Which orbitals give the best lower bound from a few operators: 6 electrons in 6 orbitals of methyl isocyanate with its C3–O bond stretched to 2.40 Å

Methyl isocyanate (C₂H₃NO, SMILES CN=C=O, with its heavy atoms numbered from the left), with its C3–O bond stretched from 1.16 to 2.40 Å. Its heavy atoms lie in the xy plane. Bond lengths in Å: N–C3 1.19. We keep 6 electrons in 6 delocalized RHF/6-31G orbitals, named by their main parts, and freeze the other 24. Filled in the mean field: 1 = π(N–C3) + sp(C3), 2 = πz(N–C3), 3 = π(N–C3) − sp(C3). Empty: 4 = p(O), 5 = π*(N–C3), 6 = πz*(N–C3).

Let a_p and b_p remove an up and a down electron from orbital p, and E_pq = a_p†a_q + b_p†b_q. Then H = Σ h_pq E_pq + ½ Σ (pq|rs) (E_pq E_rs − δ_qr E_ps) is defined by these rounded integrals, with h_pq = h_qp and (pq|rs) = (qp|rs) = (rs|pq). Any others are set to zero. That can drop small repulsion integrals, apart from their mean field, which we add to h. With that and the rounding, this H is only a model of the active space. Energies are in millihartree.
h11 = −2705, h22 = −2767, h33 = −2627, h44 = −1199, h55 = −2410, h66 = −2419, h13 = −113, h14 = −135, h15 = −38, h26 = −42, h34 = 199, h35 = 1, h45 = 143
(11|11) = 496, (11|22) = 446, (11|33) = 454, (11|44) = 232, (11|55) = 490, (11|66) = 476, (22|22) = 547, (22|33) = 427, (22|44) = 183, (22|55) = 458, (22|66) = 503, (33|33) = 492, (33|44) = 254, (33|55) = 484, (33|66) = 470, (44|44) = 766, (44|55) = 232, (44|66) = 221, (55|55) = 542, (55|66) = 499, (66|66) = 546
(12|12) = 27, (13|13) = 126, (14|14) = 18, (15|15) = 108, (16|16) = 49, (23|23) = 22, (25|25) = 13, (26|26) = 143, (34|34) = 22, (35|35) = 93, (36|36) = 38, (45|45) = 14, (46|46) = 4, (56|56) = 22
(11|13) = 2, (11|14) = 39, (11|15) = −17, (11|26) = −7, (11|34) = −47, (11|35) = 20, (11|45) = −35, (22|13) = 70, (22|14) = 19, (22|15) = 45, (22|26) = 78, (22|34) = −43, (22|35) = 37, (22|45) = −31, (33|13) = −26, (33|14) = 31, (33|15) = 20, (33|26) = −24, (33|34) = −46, (33|35) = −38, (33|45) = −16, (44|13) = −65, (44|14) = −45, (44|15) = −27, (44|26) = −37, (44|34) = 73, (44|35) = −19, (44|45) = 61, (55|13) = −3, (55|14) = 40, (55|15) = −16, (55|26) = −22, (55|34) = −50, (55|35) = −25, (55|45) = −32, (66|13) = −8, (66|14) = 39, (66|15) = −4, (66|26) = −16, (66|34) = −51, (66|35) = −12, (66|45) = −29
(12|16) = −12, (12|23) = 2, (12|24) = 3, (12|25) = 4, (12|36) = 23, (12|46) = −7, (12|56) = 12, (13|14) = −22, (13|15) = 73, (13|26) = 99, (13|34) = 3, (13|35) = 71, (13|45) = −9, (14|15) = −24, (14|26) = −23, (14|34) = −17, (14|35) = −11, (14|45) = −11, (15|26) = 77, (15|35) = 29, (15|45) = 9, (16|23) = 26, (16|24) = −7, (16|25) = 10, (16|36) = −25, (16|46) = 11, (23|24) = −4, (23|25) = 4, (23|36) = −14, (23|46) = 5, (23|56) = 11, (24|36) = 4, (24|46) = −2, (25|36) = 9, (25|56) = −4, (26|34) = 5, (26|35) = 75, (26|45) = −4, (34|35) = 3, (34|45) = 13, (35|45) = −12, (36|46) = −10, (36|56) = −2, (46|56) = −2

E₀ is the lowest energy of this finite-basis H for 6 electrons with total spin 0. ⟨H⟩ is linear in the moments γ_pq = ⟨E_pq⟩ and Γ(pq|rs) = ⟨E_pq E_rs⟩ − δ_qr γ_ps, the spin-free one- and two-electron reduced density matrices (RDMs). As H is real, we can take the state to be real, with γ_pq = γ_qp and Γ(pq|rs) = Γ(rs|pq) = Γ(qp|sr). Minimizing ⟨H⟩ over all values of the moments that meet a chosen set of necessary conditions is a semidefinite program, and gives a lower bound (the variational 2-RDM method, or bootstrap).

Our operators are the excitations E_pq, the triplet excitations M_pq = √6 b_p†a_q, the singlet pairs S_pq = b_q a_p + b_p a_q, the triplet pairs T_pq = √6 a_q a_p, the hole pairs S† and T†, and c_p = √2 a_p and c†. The square roots only clear fractions. Averaging a state over all directions of its spin leaves γ and Γ unchanged, so we always do so, for trial states too. Then γ and Γ determine the averages of our operators' products. Normal ordering gives
⟨S_pq†S_rs⟩ = Γ(pr|qs) + Γ(ps|qr)
For holes, add 2δ_pq w_rs + 2δ_rs w_pq − δ_ps w_rq − δ_rq w_ps to each Γ(pq|rs), where w = δ − γ.

The N-representability conditions that we impose are:
- Sum rules, two for the number of electrons and one for the total spin: Σ γ_pp = 6, Σ_r Γ(pq|rr) = 5γ_pq and Σ_r Γ(pr|rq) = −γ_pq.
- Box bounds: 0 ≤ γ_pp ≤ 2, 0 ≤ Γ(pp|qq) ≤ 4, and any other γ is within ±1 and Γ within ±2.
- ⟨A†A⟩ ≥ 0 for each single operator A above.
- The square O†O has ⟨O†O⟩ ≥ 0 for every real combination O of the operators in a chosen basis, so that their moment matrix ⟨A†B⟩ is positive semidefinite. It has a block for each type of operator, and the constant 1 counts as type E. Complete blocks give the P (S, T), Q (S†, T†) and G (E, M) conditions.

This H is small enough to diagonalize, so we do that first. To make a trial state, we take the main kets of the exact lowest state, and optimize and round their amplitudes. This trial state, which we don't normalize, gives an upper bound. In its kets, pq creates the singlet pair a_p†b_q† + a_q†b_p†, and pp creates a_p†b_p†.
ψ = 200|11 22 33⟩ − 25|11 33 66⟩ − 19|22 33 55⟩ − 17|11 22 55⟩ − 12|11 26 35⟩ − 11|15 26 33⟩ − 9|22 33 66⟩ − 7|11 22 66⟩ − 5|13 22 66⟩ + 5|22 33 45⟩ − 4|11 22 35⟩ + 4|13 22 55⟩ − 4|15 22 33⟩ + 3|11 22 34⟩ − 3|11 22 44⟩ − 3|11 25 36⟩ − 3|11 26 33⟩ + 3|11 55 66⟩ + 3|13 26 55⟩ − 3|16 25 33⟩ − 3|22 33 44⟩ + 3|33 55 66⟩ − 2|11 35 66⟩ − 2|12 33 46⟩ − 2|13 22 44⟩ + 2|14 26 33⟩ + 2|15 22 66⟩ − 2|15 33 66⟩ + 2|22 55 66⟩ + |11 23 46⟩
Its energy is U ≈ −9780.093, and its correlation energy, counted from its first ket, is 75. The orbitals hold 1.96, 1.95, 1.97, 0.00, 0.06 and 0.06 electrons. By the gap we mean U minus the lower bound, and by a gain or loss a rise or fall of the lower bound. We also solve with complete blocks beforehand, and use that bound and E₀ to judge our progress and decide when to stop.

We start with these operators in the basis:
Complete blocks: E, M
The bound is then −9820.3.

A complete block is the same condition in any orbitals, but a few operators are not, and nor are the box bounds. We add up to 12 operators in these orbitals, and then start again in atom-centred orbitals that span the same space. To set that budget, we made a first run in each set of orbitals, not shown here. Each could go past 12 operators while its gap was still large, but had to stop once it had 24 or more. They added 12 and 15 respectively. We took the smallest number, but at least 12. At each step we look for single operators or small groups that would rule out the current minimizer, and shortlist them, mainly by cheap estimates that use ψ. We try each candidate by solving again, and keep the one that raises the bound most per operator. Those that we show or work through are picked afterwards: the winner, and a sample that favours large gains and violations. Choices are made before rounding, and ties or very near ties are broken arbitrarily. Gains, losses and computed bounds follow from the rounded gaps, so a very small gain or loss shows as zero. Moments, matrix entries, weights and other diagnostics are each rounded from unrounded values, so they can disagree in the last digits, or show as zero when small. Numbers are computed in floating point unless they are called proved. Proved bounds are rounded outwards, and the windows between them come from the printed numbers, as do percentages. By the minimizer we mean the optimal moments, taken near their analytic centre if they aren't unique.

The dual solution is a certificate: it writes ⟨H⟩ as the bound plus nonnegative terms, such as weighted squares. A term's slack is its value in ψ, so the slacks add up to the gap and show where the bound, or ψ, falls short. In a tight certificate, an operator's square can therefore have a large weight only if the operator nearly annihilates ψ. A certificate's split into squares isn't unique, so squares that we quote in different places can come from different splits. If a square averages to −v at the minimizer, forcing it up to zero should raise the bound by about kv²/2, where k is its stiffness. A new operator often gains more than that, since it allows other squares too. One extra solve gives the stiffness of every square: 1/k = gᵀ(∇²Φ)⁻¹g, where g is the gradient of that average with respect to the independent moments, and Φ = −μ Σ log det is the interior-point solver's barrier, summed over the blocks and scalar inequalities, at the central path's point with μ = gap/200.

Step 1. The gap is 40.2. We try 12 candidates, and show 7.
Terms with most slack, taking at most one from each block: the square of E22 + 0.94 E13 + 0.85 E26 − 2.88 + … with weight 84 has 8; the square of M34 − 0.6 M14 − 0.53 M15 + 0.48 M35 + … with weight 20 has 1.9.
(a) The minimizer has Γ(35|35) = −0.37 (−0.16 in ψ; coefficient 93 in ⟨H⟩, counting every term with this moment) and Γ(15|15) = −0.36 (−0.18 in ψ; coefficient 108 in ⟨H⟩). For A = S11†, B = S33†, C = S55† and D = S66†,
⟨A†A⟩ = 4 − 4γ11 + 2Γ(11|11) = 0.13
⟨A†B⟩ = 2Γ(13|13) = 0.00, ⟨B†B⟩ = 4 − 4γ33 + 2Γ(33|33) = 0.12
⟨A†C⟩ = 2Γ(15|15) = −0.72, ⟨B†C⟩ = 2Γ(35|35) = −0.73, ⟨C†C⟩ = 4 − 4γ55 + 2Γ(55|55) = 3.76
⟨A†D⟩ = 2Γ(16|16) = −0.63, ⟨B†D⟩ = 2Γ(36|36) = −0.61, ⟨C†D⟩ = 2Γ(56|56) = 0.05, ⟨D†D⟩ = 4 − 4γ66 + 2Γ(66|66) = 3.75
So O = A + B + 0.4C + 0.3D has ⟨O†O⟩ = −0.70, against 0.38 in ψ.
Adding S11†, S33†, S55† and S66† would give the enlarged matrix the lowest eigenvalue −0.32, whose eigenvector's square has stiffness 110, which suggests a gain of 5.6. They gain 8.5.
(b) The minimizer has Γ(36|36) = −0.31 (−0.07 in ψ; coefficient 38 in ⟨H⟩), Γ(35|35) = −0.37 (−0.16 in ψ; coefficient 93 in ⟨H⟩), Γ(33|33) = 1.885 (1.95 in ψ), γ33 = 1.912, γ55 = 0.10, γ66 = 0.11, Γ(55|55) = 0.08, Γ(56|56) = 0.02 and Γ(66|66) = 0.09. For O = S33† + 0.2 S55† + 0.2 S66†,
⟨O†O⟩ = [4 − 4γ33 + 2Γ(33|33)] + 0.04[4 − 4γ55 + 2Γ(55|55)] + 0.04[4 − 4γ66 + 2Γ(66|66)] + 0.8Γ(35|35) + 0.8Γ(36|36) + 0.16Γ(56|56) = 0.122 + 0.150 + 0.150 − 0.296 − 0.248 + 0.003 = −0.119, against 0.16 in ψ.
Adding S33†, S55† and S66† would give eigenvalue −0.11 and stiffness 250, so we expect 1.5. They gain 2.4.
Gains from other candidates: S11, S33 and S55 → 4.1; S11, S33, S55 and S66 → 6.8; S34 and S44 → 0.9; S22† and S66† → 0.7; T15† and T35† → 0.4.
We keep S11†, S33†, S55† and S66†.

Step 2. The gap is 31.7. We try 16 candidates, and show 8.
Slack in each block or other part of the certificate, leaving out any that rounds to zero: box bounds 0.1, single operators 0.2, E 23.5, M 5.5, S† 2.4.
The off-diagonal moments that lower the minimizer's energy most, relative to ψ, are Γ(26|26) = −0.32 (−0.24 in ψ; coefficient 143 in ⟨H⟩), Γ(35|35) = −0.27 (−0.16 in ψ; coefficient 93 in ⟨H⟩), Γ(22|34) = 0.16 (0.06 in ψ; coefficient −86 in ⟨H⟩) and Γ(11|34) = 0.15 (0.06 in ψ; coefficient −94 in ⟨H⟩).
add | lowest eigenvector of the enlarged matrix | eigenvalue −v | eigenvector's square in ψ | k | kv²/2 | gain
S13, S22, S66 | S66 − 0.2 S13 + 0.2 S22 | −0.069 | 0.077 | 280 | 0.7 | 0.8
S14, S44 | 0.9 S44 − 0.5 S14 | −0.015 | 0.0020 | 1700 | 0.2 | 0.5
S33, S44 | S44 + 0.08 S33 | −0.025 | 0.018 | 1100 | 0.3 | 0.8
S34, S44 | 0.9 S44 + 0.5 S34 | −0.019 | 0.0020 | 2000 | 0.4 | 0.9
S13† | 0.8 S13† − 0.4 S11† − 0.4 S33† − 0.2 S66† + … | −0.060 | 0.064 | 880 | 1.6 | 2.8
S22† | 0.7 S22† + 0.5 S11† + 0.4 S33† + 0.2 S66† + … | −0.15 | 0.055 | 140 | 1.6 | 2.7
S44† | 0.7 S33† + 0.7 S11† + 0.2 S55† + 0.1 S44† + … | −0.035 | 0.058 | 390 | 0.2 | 0.7
T12†, T23†, T56† | 0.7 T23† − 0.7 T12† − 0.07 T56† | −0.026 | 0.0044 | 620 | 0.2 | 0.3
We keep S13†, which puts a singlet pair into π(N–C3) + sp(C3) and π(N–C3) − sp(C3). Since S13† puts an electron into the nearly full π(N–C3) − sp(C3), it nearly annihilates ψ, and its square averages to only 0.0063 there. The new certificate has S13† in the square of S13† − 0.61 S11† − 0.55 S33† − 0.18 S66† + …, with weight 51, and its cross terms with S13† supply −36 of the coefficient −50 of Γ(16|36) in ⟨H⟩.

Step 3. The gap is 28.89. We try 14 candidates, and show 8.
Terms with most slack: the square of S13† − 0.95 S11† − 0.89 S33† − 0.25 S55† + … with weight 38 has 5; the square of E26 + 0.66 E15 + 0.59 E22 − 1.75 + … with weight 170 has 5; the square of M34 − 0.68 M14 + 0.44 M33 + 0.42 M55 + … with weight 24 has 2.1.
add | eigenvector | −v | in ψ | k | kv²/2 | gain
S14, S44, S55 | 0.9 S44 − 0.4 S14 − 0.3 S55 | −0.030 | 0.0031 | 380 | 0.17 | 0.89
S33, S44 | S44 + 0.08 S33 | −0.022 | 0.017 | 1200 | 0.29 | 0.74
S34, S44 | 0.9 S44 + 0.5 S34 | −0.024 | 0.0020 | 2000 | 0.58 | 1.33
S14† | 0.7 S33† + 0.6 S11† + 0.3 S14† + 0.2 S13† + … | −0.0049 | 0.030 | 1600 | 0.02 | 0.13
S22† | 0.8 S22† + 0.4 S11† + 0.3 S33† − 0.3 S13† + … | −0.16 | 0.055 | 150 | 1.9 | 3.26
S44† | 0.6 S33† + 0.6 S11† − 0.5 S13† + 0.1 S44† + … | −0.041 | 0.070 | 910 | 0.76 | 2.45
S45† | 0.8 S11† + 0.5 S33† + 0.2 S55† − 0.1 S45† + … | −0.016 | 0.041 | 1500 | 0.19 | 0.58
T12†, T23†, T56† | 0.7 T12† − 0.7 T23† + 0.07 T56† | −0.032 | 0.0048 | 650 | 0.33 | 0.47
We keep S22†, which puts a singlet pair into πz(N–C3). Since S22† puts an electron into the nearly full πz(N–C3), it nearly annihilates ψ, and its square averages to only 0.062 there. The new certificate has S22† in the square of S13† − 0.91 S11† − 0.85 S22† − 0.84 S33† + …, with weight 18.

Step 4. The gap is 25.63. We try 13 candidates.
As a check, we then solve for each operator not yet in block S†, with these gains: S12† → 0.00; S14† → 0.14; S15† → 0.00; S16† → 0.00; S23† → 0.00; S24† → 0.00; S25† → 0.00; S26† → 0.01; S34† → 0.61; S35† → 0.01; S36† → 0.00; S44† → 1.60; S45† → 0.52; S46† → 0.00; S56† → 0.00.
The best of these is also the best of our candidates. We keep S44†, which puts a singlet pair into p(O).

Step 5. The gap is 24.03. We try 13 candidates, and show 7.
add | eigenvector | −v | in ψ | k | kv²/2 | gain
S14, S44, S45 | 0.8 S44 − 0.5 S14 + 0.3 S45 | −0.032 | 0.0014 | 2400 | 1.2 | 2.19
S22, S44, S66 | 0.8 S44 − 0.6 S66 − 0.1 S22 | −0.068 | 0.0084 | 76 | 0.18 | 0.24
S34, S44 | 0.9 S44 + 0.5 S34 | −0.032 | 0.0021 | 2600 | 1.3 | 2.29
S14† | 0.8 S22† + 0.4 S11† + 0.3 S33† + 0.3 S14† + … | −0.0052 | 0.027 | 930 | 0.01 | 0.10
S35† | 0.8 S13† + 0.5 S22† + 0.4 S35† + 0.2 S11† + … | −0.0063 | 0.018 | 1200 | 0.02 | 0.07
S45† | 0.8 S11† + 0.5 S33† + 0.2 S55† − 0.1 S45† + … | −0.022 | 0.035 | 990 | 0.24 | 0.61
T12†, T23†, T56† | 0.7 T23† − 0.7 T12† − 0.07 T56† | −0.046 | 0.0047 | 740 | 0.78 | 1.00
We keep S34 and S44.

In tables, O combines the new operators, and perhaps some already in the basis, so that its square has a negative average at the minimizer.

Steps 6 to 8, showing only what we keep:
step | gap | add | O | ⟨O†O⟩ | in ψ | gain
6 | 21.74 | S14 | S44 − 0.8 S14 | −0.039 | 0.0033 | 1.57
7 | 20.17 | S45 | S44 + 0.6 S45 | −0.026 | 0.0016 | 1.19
8 | 18.98 | S13 | S44 − 0.1 S13 | −0.022 | 0.014 | 0.91

With 12 operators added, the bound is −9798.16 and the gap is 18.07.

The sum-of-squares certificate for the conditions that we chose, rounded to rational numbers and verified in exact arithmetic, proves E₀ ≥ −9798.16. These are some of its main squares:
weight | operator | slack
220 | E26 + 0.37 E35 + 0.37 E15 − 1.15 + … | 2.8
142 | E55 + 0.8 E11 + 0.74 E22 − 4.32 + … | 1.5
45 | S33† − 0.95 S13† + 0.92 S11† + 0.23 S55† + … | 2.8

With the trial state, we have proved −9798.16 ≤ E₀ ≤ −9780.09, a window of 18.07, or 24% of ψ's correlation energy. Our earlier diagonalization gave E₀ ≈ −9781.52, so the lower bound is off by 16.64 and the upper by 1.43.

Now take atom-centred orbitals. In terms of the first set of orbitals χ, they are:
1 = p(N) ≈ 0.64χ1 + 0.57χ3 − 0.07χ4 + 0.51χ5
2 = p(C3) ≈ 0.38χ1 + 0.34χ3 + 0.08χ4 − 0.85χ5
3 = sp(C3) ≈ 0.65χ1 − 0.73χ3 + 0.22χ4
4 = pz(N) ≈ 0.82χ2 + 0.57χ6
5 = pz(C3) ≈ 0.57χ2 − 0.82χ6
6 = p(O) ≈ −0.13χ1 + 0.18χ3 + 0.97χ4 + 0.10χ5
The integrals are rounded afresh, so E₀ may change a little:
h11 = −2716, h22 = −2493, h33 = −2586, h44 = −2693, h55 = −2494, h66 = −1145, h12 = −144, h13 = −17, h16 = 2, h23 = −13, h26 = −12, h36 = 76, h45 = −148
(11|11) = 758, (11|22) = 363, (11|33) = 297, (11|44) = 663, (11|55) = 350, (11|66) = 148, (22|22) = 621, (22|33) = 564, (22|44) = 364, (22|55) = 558, (22|66) = 222, (33|33) = 662, (33|44) = 303, (33|55) = 569, (33|66) = 274, (44|44) = 743, (44|55) = 366, (44|66) = 149, (55|55) = 626, (55|66) = 223, (66|66) = 811
(12|12) = 6, (13|13) = 2, (14|14) = 45, (15|15) = 2, (23|23) = 91, (24|24) = 3, (25|25) = 33, (34|34) = 2, (35|35) = 92, (36|36) = 3, (45|45) = 6
(11|12) = −15, (11|23) = −3, (11|45) = −15, (22|12) = −6, (22|13) = 3, (22|23) = 12, (22|26) = −2, (22|36) = 2, (22|45) = −7, (33|12) = −13, (33|13) = 4, (33|23) = −6, (33|45) = −14, (44|12) = −13, (44|13) = −4, (44|23) = 2, (44|45) = −15, (55|12) = −6, (55|13) = 4, (55|36) = 2, (55|45) = −6, (66|12) = −4, (66|23) = −10, (66|26) = −2, (66|36) = 23, (66|45) = −4
(12|23) = 5, (12|45) = 3, (13|23) = −8, (14|15) = −2, (14|24) = 2, (14|25) = 4, (14|34) = 2, (14|35) = −3, (15|35) = 6, (24|35) = −2, (25|35) = 5, (34|35) = −9

As before, we first diagonalize H, solve with complete blocks, and make a trial state:
ψ = 50|11 33 45⟩ + 45|11 33 44⟩ + 45|12 33 44⟩ + 33|12 33 45⟩ + 28|11 33 55⟩ + 23|22 33 44⟩ − 12|11 36 45⟩ + 11|12 33 55⟩ − 11|12 36 44⟩ + 10|22 33 45⟩ − 9|11 36 44⟩ − 8|11 36 55⟩ − 8|12 36 45⟩ − 6|11 22 45⟩ − 6|22 36 44⟩ − 5|11 22 44⟩ − 5|11 44 55⟩ − 5|12 44 55⟩ − 4|11 22 55⟩ − 4|12 36 55⟩ + 3|14 25 33⟩ + 3|22 33 55⟩ − 3|22 36 45⟩ − 3|22 44 55⟩ + |11 45 66⟩ + |12 44 66⟩ + |12 45 66⟩ − |13 24 56⟩ − |15 26 34⟩ + |16 33 45⟩
Its energy is U ≈ −9779.079, and its correlation energy, counted from the determinant of its most occupied natural orbitals, is 75. The orbitals hold 1.42, 0.60, 1.87, 1.32, 0.69 and 0.11 electrons, each rounded separately.

With the same starting basis, the bound is −9811.4.

Steps 1 and 2, showing only what we keep:
step | gap | add | O | ⟨O†O⟩ | in ψ | gain
1 | 32.3 | S11†, S33†, S44† | S11† + S33† + 0.9 S44† | −0.68 | 0.24 | 6.0
2 | 26.30 | S36† | S33† + 0.7 S11† − 0.6 S36† + 0.6 S44† | −0.12 | 0.13 | 2.56

Step 3. The gap is 23.74. We try 15 candidates, and show 9.
Slack by part: box bounds 0.1, single operators 0.2, E 15.7, M 4.8, S† 2.9.
Off the diagonal, the energy is lowered most by Γ(35|35) = −0.18 (−0.08 in ψ; coefficient 92 in ⟨H⟩), Γ(23|23) = −0.19 (−0.10 in ψ; coefficient 91 in ⟨H⟩) and γ36 = −0.471 (−0.445 in ψ; coefficient 152 in ⟨H⟩).
add | eigenvector | −v | in ψ | k | kv²/2 | gain
S36, S66 | S66 + 0.3 S36 | −0.019 | 0.0081 | 2800 | 0.51 | 0.94
S12† | 0.8 S33† + 0.4 S44† − 0.3 S36† − 0.2 S12† + … | −0.0033 | 0.036 | 1100 | 0.01 | 0.02
S12†, S22†, S55† | 0.8 S33† + 0.3 S22† + 0.3 S12† + 0.2 S55† + … | −0.081 | 0.042 | 850 | 2.8 | 4.58
S22†, S45†, S55† | 0.8 S33† + 0.4 S55† + 0.3 S45† + 0.2 S22† + … | −0.084 | 0.041 | 620 | 2.2 | 4.16
S22†, S55† | 0.9 S33† − 0.3 S36† + 0.2 S55† + 0.2 S22† + … | −0.068 | 0.050 | 1400 | 3.2 | 3.82
S23† | 0.8 S33† + 0.5 S11† + 0.4 S44† − 0.2 S23† + … | −0.0026 | 0.035 | 6100 | 0.02 | 0.07
S45† | 0.8 S33† + 0.5 S11† − 0.3 S36† − 0.2 S45† + … | −0.0039 | 0.033 | 1100 | 0.01 | 0.03
S55† | 0.8 S33† + 0.4 S11† − 0.2 S36† + 0.2 S55† + … | −0.028 | 0.038 | 1300 | 0.51 | 1.11
S66† | 0.6 S33† − 0.5 S36† + 0.5 S11† + 0.1 S66† + … | −0.012 | 0.029 | 2500 | 0.18 | 0.41
We keep S22† and S55†. To see why S33† and S22† go together, note that S33†|11 22 45⟩ = S22†|11 33 45⟩. These kets have amplitudes −6 and 50 in ψ, so they cancel in S33† + 0.12 S22†. Its square averages to 0.022 in ψ, against 0.043 for S33† alone. The new certificate has S22† in the square of S33† − 0.25 S36† + 0.2 S55† + 0.19 S22† + …, with weight 94, and its cross terms with S22† supply 70 of the coefficient 91 of Γ(23|23) in ⟨H⟩.

Step 4. The gap is 19.92. We try 14 candidates, and show 9.
Terms with most slack: the square of S33† − 0.25 S36† + 0.16 S55† + 0.15 S22† + … with weight 104 has 3.4; the square of E11 + 0.97 E44 − 0.3 E45 − 2.57 + … with weight 268 has 3.3; the square of M44 + 0.95 M11 + 0.92 M22 + 0.89 M55 + … with weight 29 has 1.0.
add | eigenvector | −v | in ψ | k | kv²/2 | gain
S33, S66 | S66 − 0.06 S33 | −0.011 | 0.0053 | 4400 | 0.27 | 0.69
S36, S66 | S66 + 0.2 S36 | −0.010 | 0.0029 | 5200 | 0.26 | 0.71
S12† | 0.6 S11† + 0.5 S33† + 0.5 S12† + 0.3 S22† + … | −0.037 | 0.020 | 740 | 0.51 | 0.76
S16† | 0.8 S33† + 0.4 S11† + 0.3 S44† + 0.09 S16† + … | −0.0040 | 0.045 | 2700 | 0.02 | 0.05
S23† | 0.7 S33† + 0.5 S11† + 0.4 S44† − 0.2 S23† + … | −0.0022 | 0.046 | 3200 | 0.01 | 0.03
S45† | 0.6 S44† + 0.5 S45† + 0.4 S33† + 0.3 S55† + … | −0.026 | 0.019 | 680 | 0.23 | 0.34
T12, T36, T45 | 0.9 T36 + 0.4 T45 + 0.3 T12 | −0.020 | 0.0062 | 720 | 0.14 | 0.23
T14†, T15†, T25† | 0.7 T15† + 0.6 T14† + 0.3 T25† | −0.020 | 0.0083 | 1900 | 0.38 | 0.47
T14†, T24†, T25† | 0.7 T24† + 0.6 T14† + 0.3 T25† | −0.022 | 0.0090 | 2000 | 0.48 | 0.56
We keep S12†, which puts a singlet pair into p(N) and p(C3). The operator S12† + 0.6 S22† puts an electron into the bonding combination of p(N) and p(C3), φ1 + 0.6φ2 (where φ_p is orbital p), which already holds 1.95 electrons. So its square averages to only 0.093 in ψ, against 1.0 for S12† alone. The new certificate has S12† in the square of S33† + 0.9 S11† + 0.55 S12† + 0.34 S22† + …, with weight 20, and its cross terms with S12† supply −54 of the coefficient −288 of γ12 in ⟨H⟩.

Step 5. The gap is 19.16. We try 30 candidates, and show 6.
Gains from some candidates: S33 and S66 → 0.70; S13† → 0.23; S45† → 0.42; T12 and T36 → 0.23; T12, T36 and T45 → 0.46; T14†, T24† and T25† → 0.60.
A larger group can help where its members can't. So when progress is slow, we may also add many of a block's operators at once, and repeatedly drop those that the certificate needs least. Of the groups along the way that are small enough for one step (never over 14) and keep over 15% of the gain that the pruning starts with, we take the one that gains most per operator. Blocks that are hardly violated or lack fewer than four operators are left out. A dash means that the operators added gain too little to be worth pruning, or that pruning left no such group.
block | lowest eigenvalue if complete | missing operators | gain from all | group left by pruning | its gain | per operator
S | −0.081 | 21 | 3.34 | S33, S66 | 0.70 | 0.35
S† | −0.045 | 14 | 1.55 | S14†, S45† | 0.42 | 0.21
T | −0.033 | 15 | 0.73 | – | – | –
T† | −0.030 | 15 | 1.69 | T14†, T24†, T25† | 0.60 | 0.20
We keep S45†, which puts a singlet pair into pz(N) and pz(C3).

Step 6. The gap is 18.74. We try 29 candidates, and show 6.
add | eigenvector | −v | in ψ | k | kv²/2 | gain
S33, S66 | S66 − 0.05 S33 | −0.010 | 0.0048 | 4600 | 0.23 | 0.69
S36, S66 | S66 + 0.2 S36 | −0.010 | 0.0029 | 4900 | 0.25 | 0.72
S13†, S16† | 0.6 S33† + 0.6 S13† + 0.4 S44† + 0.3 S11† + … | −0.016 | 0.024 | 1200 | 0.15 | 0.39
T12, T36 | 0.9 T36 + 0.5 T12 | −0.017 | 0.0073 | 1100 | 0.16 | 0.25
T12, T36, T45 | 0.8 T36 + 0.4 T45 + 0.4 T12 | −0.033 | 0.0078 | 1000 | 0.54 | 0.68
T36, T45 | 0.9 T36 + 0.5 T45 | −0.019 | 0.0057 | 1300 | 0.23 | 0.35
We keep S36 and S66.

Step 7. The gap is 18.02. We try 36 candidates, and show 8.
add | eigenvector | −v | in ψ | k | kv²/2 | gain
S11 | S66 + 0.07 S36 − 0.018 S11 | −0.00056 | 0.00095 | 17000 | <0.01 | 0.01
S33 | 0.9 S66 − 0.5 S36 − 0.2 S33 | −0.0078 | 0.0031 | 1300 | 0.04 | 0.08
S13† | 0.6 S33† + 0.5 S44† + 0.3 S11† + 0.3 S13† + … | −0.0092 | 0.027 | 1800 | 0.08 | 0.21
S13†, S66† | 0.7 S33† − 0.5 S36† + 0.3 S11† + 0.3 S13† + … | −0.015 | 0.027 | 1500 | 0.17 | 0.46
T12, T36 | 0.9 T36 + 0.5 T12 | −0.014 | 0.0069 | 1300 | 0.13 | 0.26
T23, T36 | T36 + 0.08 T23 | −0.0094 | 0.0083 | 4600 | 0.20 | 0.43
T26, T36 | T36 − 0.3 T26 | −0.010 | 0.0059 | 4000 | 0.20 | 0.48
T36, T45 | 0.9 T36 + 0.5 T45 | −0.019 | 0.0058 | 1400 | 0.25 | 0.43
We keep T26 and T36.

With 12 operators added, the bound is −9796.62 and the gap is 17.54.

The sum-of-squares certificate for the conditions that we chose, rounded to rational numbers and verified in exact arithmetic, proves E₀ ≥ −9796.62. These are some of its main squares:
weight | operator | slack
214 | E44 + 0.76 E11 − 0.39 E45 − 1.88 + … | 2.4
105 | E22 + 0.43 E33 + 0.41 E55 − 2.01 + … | 1.0
78 | M22 + 0.97 M55 + 0.82 M66 + 0.73 M11 + … | 0.5
The operator E44 − 1.4 E45 takes an electron from the antibonding combination of pz(N) and pz(C3), φ4 − 1.4φ5, which holds only 0.07 electrons. So its square averages to only 0.28 in ψ, against 2.1 for E44 alone.

With the trial state, we have proved −9796.62 ≤ E₀ ≤ −9779.07, a window of 17.55, or 23% of ψ's correlation energy. Our earlier diagonalization gave E₀ ≈ −9781.96, so the lower bound is off by 14.66 and the upper by 2.89.

Each set of orbitals has its own trial state, and complete blocks would leave them gaps of 10.41 and 11.82. So to compare them, we give how far each gap is above that:
operators added, at most | delocalized orbitals | atom-centred orbitals
0 | 29.8 | 20.5
2 | 29.8 | 20.5
5 | 18.48 | 11.92
7 | 13.62 | 7.34
10 | 9.76 | 6.20
12 | 7.66 | 5.72